Sums of squares for a spin-½ chain with XIX and YZY terms

Each site n ∈ ℤ has a spin ½, with Pauli matrices Xₙ, Yₙ, Zₙ, and

H = Σₙ [−XₙXₙ₊₂ − 1.5 YₙZₙ₊₁Yₙ₊₂].

Bound the ground-state energy per site, e, by writing H as a constant plus squares.

Bounds are rounded outwards (lower ones down, upper ones up). Gaps come from the printed numbers, unless stated otherwise.

Term by term, e ≥ −2.5. Anticommuting terms do better: (−X₁X₃ − 1.5Y₂Z₃Y₄)² = 3.25, so e ≥ −√3.25 ≥ −1.803.

A square A†A has a nonnegative mean, and a Pauli string's lies in [−1, 1]. Write ≃ for equality once summed over translates.
A = 5X₁X₃ − 5X₂X₄ − 8Y₁Z₂Y₃ + 8Y₂Z₃Y₄ has A†A = 178 + 80Z₁Z₂Z₃ + 80Z₂Z₃Z₄ − 50X₁X₂X₃X₄ − 128Y₁X₂X₃Y₄ ≃ 178 + 160Z₁Z₂Z₃ − 50X₁X₂X₃X₄ − 128Y₁X₂X₃Y₄.
B = 11 − 2X₂X₄ − 4X₃X₅ − 7Y₁Z₂Y₃ − 3Y₂Z₃Y₄ has B†B = 199 − 44X₂X₄ − 88X₃X₅ − 154Y₁Z₂Y₃ − 66Y₂Z₃Y₄ − 12Z₂Z₃Z₄ + 42Y₁X₂X₃Y₄ + 16X₂X₃X₄X₅ ≃ 199 − 132X₁X₃ − 220Y₁Z₂Y₃ − 12Z₁Z₂Z₃ + 16X₁X₂X₃X₄ + 42Y₁X₂X₃Y₄.
C = X₁Z₂ − Z₂X₃ + iY₁Z₃ − iZ₁Y₃ has C†C = 4 − 4X₁X₃ − 4Y₁Z₂Y₃ − 4Z₁Z₂Z₃.
The summand of H is then ≃ 0.00185 A†A + 0.00579 B†B + 0.057 C†C − 1.70951 − 0.00772 X₁X₃ + 0.0018 Y₁Z₂Y₃ + 0.00148 Z₁Z₂Z₃ − 0.00014 X₁X₂X₃X₄ − 0.00638 Y₁X₂X₃Y₄, so e ≥ −1.72703, after subtracting the sizes of the leftover strings.

Matrix-product states of bond dimension χ give e ≤ −1.141 (χ = 2), −1.49999 (χ = 4), −1.541 (χ = 8), −1.585 (χ = 16) and −1.586 (χ = 32). From its unrounded means, the best has ⟨A†A⟩ = 29.8, ⟨B†B⟩ = 11 and ⟨C†C⟩ = 0.17. With their weights these contribute 0.055 + 0.064 + 0.010 = 0.129 to its excess of about 0.141 over −1.72703, and the leftover strings the rest. The best product state found has −1.000, which puts the correlation energy at about 0.586. Gaps to −1.586 below are fractions of that.

A semidefinite program finds the best squares built from all strings, of limited length, in a window of sites, with leftover terms of H bounded by their size:

most factors | most sites spanned | window | strings | e ≥ | gap | time
1 | 1 | 4 | 13 | −2.5 | 156% | 0.01 s
1 | 1 | 12 | 37 | −2.5 | 156% | 0.02 s
2 | 2 | 4 | 40 | −1.803 | 37% | 0.03 s
2 | 2 | 10 | 112 | −1.703 | 20% | 0.05 s
2 | 3 | 6 | 100 | −1.716 | 22% | 0.05 s
3 | 3 | 4 | 112 | −1.803 | 37% | 0.04 s
3 | 3 | 6 | 208 | −1.716 | 22% | 0.07 s
2 | 3 | 10 | 184 | −1.688 | 17% | 0.08 s
3 | 3 | 8 | 304 | −1.638 | 8.9% | 0.1 s
3 | 3 | 12 | 496 | −1.627 | 7.0% | 0.4 s
3 | 4 | 6 | 397 | −1.716 | 22% | 0.1 s
4 | 4 | 6 | 640 | −1.716 | 22% | 0.3 s
4 | 4 | 8 | 1024 | −1.606 | 3.4% | 3 s

So −1.606 ≤ e ≤ −1.586. The lower bound comes from the row (4, 4, 8), by a separate certificate that is not printed. The row (3, 3, 12) falls from −1.627 to −1.633 when the squares may not use YₙXₙ₊₁Yₙ₊₂ anywhere, −1.632 without Yₙ, −1.630 without YₙYₙ₊₁, −1.630 without YₙXₙ₊₁, −1.630 without XₙYₙ₊₁, −1.629 without Zₙ and −1.629 without XₙYₙ₊₂. Dropping Xₙ alone widens its unrounded gap by under 2%. Other strings, which it uses no more than these, were not tested.

uncertified mean | best row's optimum | trial state
XₙXₙ₊₂ | 0.250 | 0.179
YₙZₙ₊₁Yₙ₊₂ | 0.903 | 0.938
ZₙZₙ₊₁Zₙ₊₂ | −0.198 | −0.161
XₙXₙ₊₁Xₙ₊₂Xₙ₊₃ | 0.129 | 0.050
YₙXₙ₊₁Xₙ₊₂Yₙ₊₃ | 0.899 | 0.937